Foreseeing from small pieces where a 2-RDM bound needs help: 8 electrons in 7 orbitals of the molecule CN=C=N with its C1–N2 bond stretched to 1.60 Å

The molecule C₂H₄N₂ (SMILES CN=C=N, with its heavy atoms numbered from the left), with its C1–N2 bond stretched from 1.42 to 1.60 Å. Bond lengths in Å: N2–C3 1.20; C3–N4 1.21; C1–H5 1.09. We keep 8 electrons in 7 localized RHF/6-31G* orbitals, and freeze the other 22. Filled in the mean field: 1 = σ(C1–H5), 2 = sp(N2), 3 = σ(C1–N2), 4 = π(N2–C3). Empty: 5 = σ*(C1–N2), 6 = π*(N2–C3–N4), 7 = σ*(C1–H5).

H = Σ h_pq E_pq + ½ Σ (pq|rs)(E_pq E_rs − δ_qr E_ps), where E_pq = a_p†a_q + b_p†b_q, and a and b annihilate up and down electrons. Our bounds are for this finite model, defined by these rounded integrals, with h_pq = h_qp, (pq|rs) = (qp|rs) = (rs|pq) and all others zero. Repulsion integrals under 15 were replaced by their mean field. All energies are in millihartree.
h11 = −3079, h22 = −3665, h33 = −3986, h44 = −3409, h55 = −3140, h66 = −2368, h77 = −2189, h12 = −7, h13 = −104, h14 = −39, h15 = −141, h16 = 23, h17 = −265, h23 = −246, h25 = 96, h26 = 225, h34 = −2, h35 = 369, h36 = −131, h37 = −49, h46 = −440, h47 = 29, h56 = 46, h57 = −43, h67 = −40
(11|11) = 700, (11|22) = 242, (11|33) = 362, (11|44) = 236, (11|55) = 437, (11|66) = 194, (11|77) = 637, (22|22) = 675, (22|33) = 495, (22|44) = 518, (22|55) = 446, (22|66) = 419, (22|77) = 242, (33|33) = 666, (33|44) = 470, (33|55) = 605, (33|66) = 365, (33|77) = 362, (44|44) = 552, (44|55) = 410, (44|66) = 453, (44|77) = 234, (55|55) = 631, (55|66) = 316, (55|77) = 437, (66|66) = 517, (66|77) = 193, (77|77) = 632
(15|15) = 25, (17|17) = 156, (23|23) = 41, (24|24) = 42, (25|25) = 26, (26|26) = 46, (34|34) = 28, (35|35) = 157, (36|36) = 22, (45|45) = 15, (46|46) = 76, (57|57) = 24
(11|16) = −23, (11|23) = 23, (11|35) = 90, (11|36) = 23, (11|37) = 25, (11|46) = 29, (11|47) = 16, (22|15) = 20, (22|17) = 31, (22|23) = 21, (22|25) = −34, (22|26) = −81, (22|35) = −133, (22|36) = 18, (22|46) = 88, (22|47) = −20, (22|56) = −15, (33|13) = 20, (33|15) = 32, (33|17) = 74, (33|23) = 46, (33|25) = −31, (33|26) = −42, (33|35) = −71, (33|36) = 49, (33|46) = 87, (33|56) = −25, (33|57) = 16, (44|15) = 19, (44|17) = 27, (44|26) = −30, (44|35) = −120, (44|46) = 52, (44|47) = −21, (44|56) = −19, (55|13) = 16, (55|15) = 22, (55|17) = 105, (55|23) = 48, (55|25) = −26, (55|26) = −42, (55|36) = 42, (55|46) = 81, (55|56) = −17, (66|17) = 18, (66|23) = −20, (66|35) = −86, (66|46) = −28, (66|47) = −17, (77|16) = −20, (77|23) = 24, (77|35) = 91, (77|36) = 21, (77|37) = 19, (77|46) = 29, (77|47) = 17
(13|15) = 15, (15|57) = 21, (17|35) = 36, (23|25) = −27, (23|46) = 21, (24|26) = 21, (25|35) = 20, (25|46) = −16, (26|35) = 20, (26|46) = −38, (34|45) = −18, (35|46) = −35, (35|56) = 17, (36|46) = 22, (37|57) = 15

We want to raise a lower bound on the energy E of the lowest singlet. In a large molecule, trying every condition would be too slow. Can small pieces of it, as in the method of increments, tell us which to add? The variational 2-RDM (two-electron reduced density matrix) lower bound, or bootstrap, is a semidefinite program. Its unknowns are the one- and two-body moments (expectation values), and it minimizes ⟨H⟩ under conditions that the true state meets. The moments that it finds, the minimizer, need not be those of any state. They can be taken real, and averaged over spin rotations. We start with the sum rules ⟨N⟩ = 8, ⟨E_pq N⟩ = 8⟨E_pq⟩ and ⟨S²⟩ = 0, and with ⟨O†O⟩ ≥ 0 for every O that removes two electrons (the P condition), adds two (Q) or moves one (G). At each step we try several further conditions, and keep the cheapest that gains at least nine tenths as much as the best.

For orbital 1, say, α1 = a1†a1, β1 = b1†b1, α1′ = 1 − α1, n1 = E11, m1 = 2 − n1, S1 is its spin, and z1, s1 and d1 project on zero, single and double occupation. A configuration lists the number of electrons in each orbital. The upper bound comes from a truncated configuration-interaction (CI) trial state, here multireference CISD (up to two electrons moved from 2222000 or 2202200), at −16661.197. Its main configurations, with their weights rounded down, are 2222000 97.1%, 2202200 0.93%, 0222002 0.77%, 2220020 0.39%, 2121020 0.18%, 2211110 0.13%. We build several such states with the help of full CI, which is affordable here, and pick one with a small error. Full CI also guides the search, by showing how much is left to gain. Numbers are computed in floating point unless they are called proved. Proved bounds are rounded outwards. Unproved energies and gains can be off by 1 in their last digit, as we round them so that they add up. Working uses the printed numbers, an expectation value given without working uses the unrounded moments, and a 0 may be a small number rounded.

We group each empty orbital with the filled one with which it has the largest exchange integral (pq|pq), which gives {1,7}, {2}, {3,5} and {4,6}. A piece is a few of these groups, with the other orbitals frozen at their mean-field occupations. P, Q and G are exact for two electrons or two holes, so the error starts with pairs of groups. We compare them with the lowest singlet of each such piece that has two to four empty orbitals.
piece | filled orbitals | largest integral that excites both | gap
{1,3,5,7} | σ(C1–H5) and σ(C1–N2) | (17|35) = 36 | 0.463
{1,4,6,7} | σ(C1–H5) and π(N2–C3) | none | 0.002
{3,4,5,6} | σ(C1–N2) and π(N2–C3) | (35|46) = −35 | 0.515
If these errors simply added, the whole bound's would be 0.980.

Step 1. P, Q and G give −16663.973, which leaves a gap of 2.776. We show a few of the moments, rounded, in units of 10⁻⁵. We mostly pick ones that differ a lot from the trial state's, or that a test below depends on.
moment | meaning | trial state | minimizer
z1 | σ(C1–H5) empty | 794 | 888
m1n5 | holes in σ(C1–H5) times electrons in σ*(C1–N2) | 202 | 1560
m1n6 | holes in σ(C1–H5) times electrons in π*(N2–C3–N4) | 7 | 1389
m1n7 | holes in σ(C1–H5) times electrons in σ*(C1–H5) | 3227 | 3479
S1·S5 | spin correlation of σ(C1–H5) and σ*(C1–N2) | −2 | −52
E51² | a pair from σ(C1–H5) to σ*(C1–N2) | −2337 | −5506
E53² | a pair from σ(C1–N2) to σ*(C1–N2) | −19327 | −19868
Against the trial state, the minimizer changes the terms of H that move no electrons by +4.57. Among the others, it saves most on moving a pair from σ(C1–N2) to σ*(C1–N2) (−0.85), then a pair from σ(C1–H5) to σ*(C1–N2) (−0.79), then a pair from σ(C1–H5) to σ*(C1–H5) (−0.68).
With K = n5 + n6 + n7 electrons excited, ⟨K(K − 1)⟩/⟨K⟩ would be 1 for double excitations alone. It is 1.02 in the trial state and 1.98 in the minimizer, whose excitations come in larger bunches.

To find the numbered tests, we scan thousands of simple inequalities at the minimizer, and pick a few that it breaks, favouring short ones with a large estimated gain.

(1) An odd number of electrons in σ(C1–H5), σ*(C1–N2) and σ*(C1–H5) leaves a net spin. With Y = m1 − n5 − n7 + 1 and T = S1 − S5 + S7, Y + 2Tz is odd, so its square is at least 1, and averaging over rotations gives 3Y² + 4T² ≥ 3.
⟨Y²⟩ = ⟨1 + 3 m1 − n5 − n7 + 2 z1 + 2 d5 + 2 d7 − 2 m1n5 − 2 m1n7 + 2 n5n7⟩ = 100000 + 3(1844) − 2559 − 1808 + 2(888) + 2(1140) + 2(823) − 2(1560) − 2(3479) + 2(994) = 98777
⟨T²⟩ = ⟨¾ s1 + ¾ s5 + ¾ s7 − 2 S1·S5 + 2 S1·S7 − 2 S5·S7⟩ = ¾(68) + ¾(279) + ¾(162) − 2(−52) + 2(−64) − 2(68) ≈ 222
⟨3Y² + 4T² − 3⟩ = 3(98777) + 4(222) − 300000 = −2781, which is impossible. The trial state gives 47.

(2) W = 2 S1·S7 + S1·S5 vanishes unless σ(C1–H5) has an unpaired electron. If only orbital 7 has one too, W ≥ −3/2, and if only 5 has, W ≥ −¾. If both have, W is ¾ in the quartet and −¾ ± ½√3 in the doublets. So, rounding down, W ≥ −(13/8) s1.
⟨(13/8) s1 + 2 S1·S7 + S1·S5⟩ = (13/8)(68) + 2(−64) + (−52) = −69.5, which is impossible. The trial state gives 28.6.

Erdahl's T1 condition is ⟨O†O + OO†⟩ ≥ 0 for any sum O of products of three annihilators. The three-body terms cancel. T2 is like T1, but for products of a creator followed by two annihilators. Braces limit O to some orbitals. Doublet or quartet limits O to that spin. We can ask that a few orbitals have a positive reduced density matrix, with only the electron numbers and spins that the other orbitals can complete. Its higher moments are new unknowns, shared with any other condition on those orbitals.
A condition's cost is its number of Lagrange multipliers: one for an equation or inequality, and r(r + 1)/2 for each spin block with r rows, which makes 3724 for P, Q and G. Its gain is the rise in the bound when we add it and solve again. Its gain in its piece is defined in the same way, for the piece made of its own orbitals, with the conditions kept so far that lie there.
condition | cost | gain in its piece | gain
T1 on {1,3,5,7} | 220 | 0.436 | 0.637
quartet T2 on {1,4,6,7} | 300 | 0.001 | 0.107
quartet T2 on {3,4,5,6} | 300 | 0.460 | 0.269
density matrix of {1,3,5,7} | 902 | 0.463 | 0.865
density matrix of {1,4,6,7} | 902 | 0.002 | 0.255
density matrix of {3,4,5,6} | 902 | 0.515 | 0.618
We keep the density matrix of {1,3,5,7}, and the gap falls to 1.911.

Step 2. The unit is now 10⁻⁴.
moment | meaning | trial state | minimizer
m1n6 | holes in σ(C1–H5) times electrons in π*(N2–C3–N4) | 1 | 112
n5n6 | electrons in σ*(C1–N2) times electrons in π*(N2–C3–N4) | 26 | 93
n6n7 | electrons in π*(N2–C3–N4) times electrons in σ*(C1–H5) | 0 | 86
E65² | a pair from σ*(C1–N2) to π*(N2–C3–N4) | 37 | 70
E71² | a pair from σ(C1–H5) to σ*(C1–H5) | −1748 | −1791
⟨K(K − 1)⟩/⟨K⟩ is 1.52, against 1.02 in the trial state.

The negative eigenvalues of the whole T1 matrix, over spin orbitals, add up to −409 in those units, with most weight on products of the orbitals 167 (12%), 345 (8%), 235 (5%) and 157 (5%). Those of T2 add up to −2020, led by 6†35 (5%), 5†46 (3%), 6†46 (3%) and 3†46 (2%).

(3) This tests the amplitude for moving a pair from σ*(C1–N2) to π*(N2–C3–N4) with the T2 operators u = b6†a3a5, v = b6†a3a6 and w = b5†a3a6, writing (u,v) for ⟨u†v + vu†⟩.
(u,u) = ⟨α3α5β6′ + α3′α5′β6⟩ = ⟨½ n5 − ¼ m3n5 + ¼ m3n6 − ¼ n5n6 + ⅓ S3·S5 + ⅓ S3·S6 + ⅓ S5·S6⟩ = ½(248) − ¼(434) + ¼(68) − ¼(93) + ⅓(−20) + ⅓(1) + ⅓(−1) ≈ 2.6
(v,v) = ⟨α3α6β6′ + α3′α6′β6⟩ = ⟨½ n6 − d6 + ⅔ S3·S6⟩ = ½(207) − 88 + ⅔(1) ≈ 16.2
(w,w) = ⟨α3β5′α6 + α3′β5α6′⟩ = ⟨½ n6 + ¼ m3n5 − ¼ m3n6 − ¼ n5n6 + ⅓ S3·S5 + ⅓ S3·S6 + ⅓ S5·S6⟩ = ½(207) + ¼(434) − ¼(68) − ¼(93) + ⅓(−20) + ⅓(1) + ⅓(−1) ≈ 165
(u,v) = ⟨a6†a5 − a6†a5α3′ − a6†a5β6⟩ = ⟨½ E65 − ½ E65n6 − ⅙ E65m3 − ⅙ E63E35⟩ = ½(19) − ½(4) − ⅙(−6) − ⅙(−15) = 11
(u,w) = ⟨−a6†b6†b5a5⟩ = ⟨−½ E65²⟩ = −½(70) = −35
(v,w) = ⟨b6†b5α3′ − b6†b5α6⟩ = ⟨−½ E65n6 + ⅓ E65m3 − ⅙ E63E35⟩ = −½(4) + ⅓(−6) − ⅙(−15) = −1.5
For O = 5u − 2v + w, (O,O) = 25(2.6) + 4(16.2) + 165 − 20(11) + 10(−35) − 4(−1.5) ≈ −269, which is impossible. The trial state gives 180.

(4) An odd number of electrons in σ(C1–H5), π*(N2–C3–N4) and σ*(C1–H5) leaves a net spin. With Y = m1 − n6 − n7 + 1 and T = S1 + S6 + S7, Y + 2Tz is odd, so 3Y² + 4T² ≥ 3.
⟨Y²⟩ = ⟨1 + 3 m1 − n6 − n7 + 2 z1 + 2 d6 + 2 d7 − 2 m1n6 − 2 m1n7 + 2 n6n7⟩ = 10000 + 3(182) − 207 − 177 + 2(84) + 2(88) + 2(82) − 2(112) − 2(339) + 2(86) = 9940
⟨T²⟩ = ⟨¾ s1 + ¾ s6 + ¾ s7 + 2 S1·S6 + 2 S1·S7 + 2 S6·S7⟩ = ¾(15) + ¾(30) + ¾(13) + 2(−8) + 2(−9) + 2(8) = 25.5
⟨3Y² + 4T² − 3⟩ = 3(9940) + 4(25.5) − 30000 = −78, which is impossible. The trial state gives 40.

T2′ extends T2 by letting each of its two squares add its own single annihilators, on any of the same orbitals, to O.
condition | cost | gain in its piece | gain
T1 on {1,3,5,7} | 220 | 0.000 | 0.000
T1 on {3,4,5,6} | 220 | 0.460 | 0.039
quartet T2 on {1,4,6,7} | 300 | 0.001 | 0.041
T1 on {1,2,3,5,7} | 875 | 0.008 | 0.029
density matrix of {3,4,5,6} | 902 | 0.515 | 0.515
quartet T2 on {1,2,3,5,7} | 1275 | 0.009 | 0.024
T2′ on {1,3,5,7} | 2928 | 0.000 | 0.000
T2′ on {1,4,6,7} | 2928 | 0.002 | 0.047
The last addition has cut the gain of T1 on {1,3,5,7} from 0.637 to 0.000. We keep the density matrix of {3,4,5,6}, and the gap falls to 1.396.

Step 3.
moment | meaning | trial state | minimizer
m1n6 | holes in σ(C1–H5) times electrons in π*(N2–C3–N4) | 1 | 97
n6n7 | electrons in π*(N2–C3–N4) times electrons in σ*(C1–H5) | 0 | 94
E64² | a pair from π(N2–C3) to π*(N2–C3–N4) | −1255 | −1316
E71² | a pair from σ(C1–H5) to σ*(C1–H5) | −1748 | −1795
E61n7 | an electron from σ(C1–H5) to π*(N2–C3–N4), times electrons in σ*(C1–H5) | 0 | 10
⟨K(K − 1)⟩/⟨K⟩ is 1.42, against 1.02 in the trial state.

(5) This tests the amplitude for moving an electron from σ(C1–H5) to π*(N2–C3–N4) with the T2 operators u = b1†a1a7 and v = b6†a1a7.
(u,u) = ⟨α1β1′α7 + α1′β1α7′⟩ = ⟨½ m1 − z1 + ⅔ S1·S7⟩ = ½(182) − 84 + ⅔(−8) ≈ 1.7
(v,v) = ⟨α1β6′α7 + α1′β6α7′⟩ = ⟨½ n7 + ¼ m1n6 − ¼ m1n7 − ¼ n6n7 + ⅓ S1·S6 + ⅓ S1·S7 + ⅓ S6·S7⟩ = ½(178) + ¼(97) − ¼(340) − ¼(94) + ⅓(−8) + ⅓(−8) + ⅓(7) = 1.75
(u,v) = ⟨b6†b1α1′ − b6†b1α7⟩ = ⟨½ E61m1 − ⅓ E61n7 − ⅙ E71E67⟩ = ½(−4) − ⅓(10) − ⅙(−1) ≈ −5.2
For O = u + v, (O,O) = 1.7 + 1.75 + 2(−5.2) = −6.95, which is impossible. The trial state gives 0.8.

From here on, if no candidate gains much, we also try T2′ on one or two pieces of three groups, which we pick by an estimate on the whole molecule.
condition | cost | gain in its piece | gain
T1 on {1,4,6,7} | 220 | 0.001 | 0.023
quartet T2 on {1,3,5,7} | 300 | 0.000 | 0.000
quartet T2 on {2,3,4,5,6} | 1275 | 0.212 | 0.242
T1 on {1,3,4,5,6,7} | 2695 | 0.139 | 0.145
T2′ on {1,4,6,7} | 2928 | 0.002 | 0.037
We keep quartet T2 on {2,3,4,5,6}, and the gap falls to 1.154.

Step 4.
moment | meaning | trial state | minimizer
z1 | σ(C1–H5) empty | 79 | 84
m1n6 | holes in σ(C1–H5) times electrons in π*(N2–C3–N4) | 1 | 98
n6n7 | electrons in π*(N2–C3–N4) times electrons in σ*(C1–H5) | 0 | 91
S1·S4 | spin correlation of σ(C1–H5) and π(N2–C3) | 0 | 8
E71² | a pair from σ(C1–H5) to σ*(C1–H5) | −1748 | −1795
Against the trial state, the minimizer changes the terms of H that move no electrons by +3.02. Among the others, it saves most on moving a pair from σ(C1–H5) to σ*(C1–H5) (−0.73), then a pair from π(N2–C3) to π*(N2–C3–N4) (−0.55), then two electrons from σ(C1–N2) and π(N2–C3) to σ*(C1–N2) and π*(N2–C3–N4) (−0.36).
⟨K(K − 1)⟩/⟨K⟩ is 1.39, against 1.02 in the trial state.

The negative eigenvalues of T1 add up to −262, led by 147 (10%), 167 (9%), 356 (8%) and 357 (7%). Those of T2 add up to −1245, led by 7†17 (3%), 6†46 (3%), 6†17 (3%) and 1†17 (3%).

(6) The spin of π(N2–C3) can couple to σ(C1–H5) only while that holds one electron, and S1·S4 is −¾ in a singlet and ¼ in a triplet. So S1·S4 ≤ ¼ s1.
⟨¼ s1 − S1·S4⟩ = ¼(15) − 8 = −4.25, which is impossible. The trial state gives 2.9.

condition | cost | gain in its piece | gain
quartet T2 on {1,4,6,7} | 300 | 0.001 | 0.037
quartet T2 on {3,4,5,6} | 300 | 0.000 | 0.000
T1 on {1,2,3,5,7} | 875 | 0.008 | 0.004
T1 on {2,3,4,5,6} | 875 | 0.008 | 0.015
T1 on {1,3,4,5,6,7} | 2695 | 0.139 | 0.156
T2′ on {1,3,5,7} | 2928 | 0.000 | 0.000
T2′ on {1,2,4,6,7} | 10455 | 0.006 | 0.096
We keep T1 on {1,3,4,5,6,7}, and the gap falls to 0.998.

Step 5.
moment | meaning | trial state | minimizer
m1m4 | holes in σ(C1–H5) times holes in π(N2–C3) | 0 | 34
m1n6 | holes in σ(C1–H5) times electrons in π*(N2–C3–N4) | 1 | 59
n6n7 | electrons in π*(N2–C3–N4) times electrons in σ*(C1–H5) | 0 | 52
E64² | a pair from π(N2–C3) to π*(N2–C3–N4) | −1255 | −1314
E71² | a pair from σ(C1–H5) to σ*(C1–H5) | −1748 | −1791
⟨K(K − 1)⟩/⟨K⟩ is 1.25, against 1.02 in the trial state.

condition | cost | gain in its piece | gain
quartet T2 on {3,4,5,6} | 300 | 0.000 | 0.000
T1 on {1,2,3,5,7} | 875 | 0.008 | 0.000
quartet T2 on {1,2,4,6,7} | 1275 | 0.003 | 0.006
T2′ on {1,4,6,7} | 2928 | 0.002 | 0.000
quartet T2 on {1,3,4,5,6,7} | 4095 | 0.016 | 0.047
T2′ on {1,2,4,6,7} | 10455 | 0.006 | 0.020
T2′ on {2,3,4,5,6} | 10455 | 0.077 | 0.123
T2′ on {1,3,4,5,6,7} | 30201 | 0.228 | 0.176
We keep T2′ on {1,3,4,5,6,7}, and the gap falls to 0.822.

Step 6.
moment | meaning | trial state | minimizer
m4 | holes in π(N2–C3) | 128 | 139
n6 | electrons in π*(N2–C3–N4) | 178 | 194
m1n6 | holes in σ(C1–H5) times electrons in π*(N2–C3–N4) | 1 | 12
E64² | a pair from π(N2–C3) to π*(N2–C3–N4) | −1255 | −1308
E71² | a pair from σ(C1–H5) to σ*(C1–H5) | −1748 | −1784

The negative eigenvalues of T1 add up to −16, led by 157 (18%), 355 (10%), 266 (8%) and 127 (8%). Those of T2 add up to −127, led by 2†35 (4%), 3†35 (3%), 3†25 (3%) and 4†26 (3%).

condition | cost | gain in its piece | gain
T1 on {3,4,5,6} | 220 | 0.000 | 0.000
T1 on {1,2,3,5,7} | 875 | 0.008 | 0.001
T2′ on {1,4,6,7} | 2928 | 0.002 | 0.000
T2′ on {1,2,4,6,7} | 10455 | 0.006 | 0.001
T2′ on {2,3,4,5,6} | 10455 | 0.077 | 0.102
We keep T2′ on {2,3,4,5,6}, and the gap falls to 0.720.

At five of the six steps, a condition with the largest gain in its piece also gained most in the whole. These six additions cost 46430. Leaving out each addition in turn would lose 0.004, 0.005, 0.000, 0.001, 0.155 and 0.102. So quartet T2 on {2,3,4,5,6} could now be dropped. For comparison, P, Q and G would leave 1.123 with all of T1 at a cost of 6958, or 0.423 with all of T2′ at a cost of 74781.

For the conditions that we kept, the Lagrange multipliers write H as a constant plus terms with nonnegative expectation values (a sum-of-squares certificate, too long to print). Rounding them and the trial state, checking in exact arithmetic and rounding the result outwards proves −16661.918 ≤ E ≤ −16661.197.
Evaluating the certificate in the trial state shows where the remaining gap is, rounded so as to add up: 0.033 in P, 0.034 in Q, 0.252 in G, 0.013 in the density matrix of {1,3,5,7}, 0.014 in the density matrix of {3,4,5,6}, 0.002 in quartet T2 on {2,3,4,5,6}, 0.001 in T1 on {1,3,4,5,6,7}, 0.222 in T2′ on {1,3,4,5,6,7} and 0.149 in T2′ on {2,3,4,5,6}. Full CI gives −16661.578, so 0.381 of the gap is the trial state's own error.